An electron in a layer with image forces, an electric field and a Robin wall: Temple and Lehmann bounds

In effective atomic units, H = −½ d²/dz² − 0.25/z + 0.02z acts in the 1D continuum region 0 < z < 6, with ψ = 0 at z = 0 and ∂ψ/∂z = −0.25ψ at z = 6. The 1/z term is the attraction to an image charge. The electric force is 0.02, towards the left wall. Enclose E, the lowest level.

Bounds, including intermediate ones, are rounded outwards (lower ones down, upper ones up). Gaps and percentages come from the printed numbers.

If E < ρ ≤ E₂, the second level, then (H − E)(H − ρ) ≥ 0. That gives Temple's E ≥ ⟨H⟩ − variance/(ρ − ⟨H⟩) whenever ⟨H⟩ < ρ. A polynomial with one node whose local energy Hψ/ψ is proved to exceed 0.298 shows that E₂ does too. Rounding down, take ρ = 0.29.

Put z = 6x and write ψ = f(x). On 0 < x < 1,
  Hf = [−25x f″ − (75 − 216x²)f]/(1800x).
The measure is dx, and f needs f(0) = 0 and f′(1) = −(3/2)f(1). The first three basis functions are
  f₁ = 7x − 5x²,  Hf₁ = −11/72 + (5/24)x + (21/25)x² − (3/5)x³
  f₂ = 9x² − 7x³,  Hf₂ = −1/4 + (5/24)x + (7/24)x² + (27/25)x³ − (21/25)x⁴
  f₃ = 11x³ − 9x⁴,  Hf₃ = −(11/12)x + (25/24)x² + (3/8)x³ + (33/25)x⁴ − (27/25)x⁵
i, j | ⟨fᵢ, fⱼ⟩ | ⟨fᵢ, Hfⱼ⟩ | ⟨Hfᵢ, Hfⱼ⟩
1, 1 | 23/6 | 5089/21600 | 3209933/113400000
1, 2 | 167/60 | 1963/9000 | 3466003/90720000
2, 2 | 11/5 | 1759/7200 | 870371/15120000
1, 3 | 227/105 | 9719/50400 | 82603/2268000
2, 3 | 101/56 | 5927/25200 | 8839919/151200000
3, 3 | 43/28 | 17509/72000 | 466936/6496875

Alone, f₁ has ⟨H⟩ = 5089/82800 ≈ 0.06146 and variance 0.003607. Subtracting 0.003607/0.2285 ≈ 0.01579 gives E ≥ 0.0456.
The 2×2 secular equation ε² − 0.350642ε + 0.0145492 ≈ 0 has roots 0.048088 and 0.30256 (rounded up), so E ≤ 0.048088. Lehmann's vector, which maximizes the Temple bound, is near
  f = 2f₁ − f₂ = 14x − 19x² + 7x³,
  Hf = −1/18 + (5/24)x + (833/600)x² − (57/25)x³ + (21/25)x⁴,
with ⟨H⟩ = 33941/691200 ≈ 0.049104 and variance 3.962e-4. Subtracting 3.962e-4/0.2409 ≈ 0.001645 gives E ≥ 0.04745.
The 3×3 secular equation ε³ − 1.218824ε² + 0.3183859ε − 0.01256501 ≈ 0 has roots 0.047905, 0.30179 and 0.86914 (rounded up), so E ≤ 0.047905. Lehmann's vector is near
  f = 15f₁ − 10f₂ + 2f₃ = 105x − 165x² + 92x³ − 18x⁴,
  Hf = 5/24 − (19/24)x + (353/30)x² − (381/20)x³ + (276/25)x⁴ − (54/25)x⁵,
with ⟨H⟩ ≈ 0.048657 and variance 1.961e-4. Subtracting 1.961e-4/0.2413 ≈ 0.000813 gives E ≥ 0.047844.

More polynomials close the gap, which is given relative to Δ = E₂ − E ≈ 0.250:
functions | Ritz upper | Temple with Ritz's vector | Lehmann lower | gap/Δ | seconds
1 | 0.062 | 0.045 | 0.045 | 0.068 | 0.002
2 | 0.04809 | 0.04740 | 0.04748 | 0.0024 | 0.003
3 | 0.047905 | 0.047632 | 0.047846 | 2.4e-4 | 0.003
4 | 0.047891 | 0.047848 | 0.047867 | 9.6e-5 | 0.005
6 | 0.0478890982 | 0.0478890857 | 0.0478890924 | 2.3e-8 | 0.008

At ρ = 0.29, raising the lower bound from 0.047846 to 0.0478890924 closes 73% of the 3-function gap.

Local-energy bounds on the same level as the outer wall moves:
outer wall's z | lower | upper
4.2 | 0.05684 | 0.05685
5.4 | 0.04849 | 0.04850
6 | 0.04788 | 0.04789
7.8 | 0.04951 | 0.04952
Enlarging the cavity from 6 to 7.8 raises the level, which couldn't happen with ψ = 0 on that wall.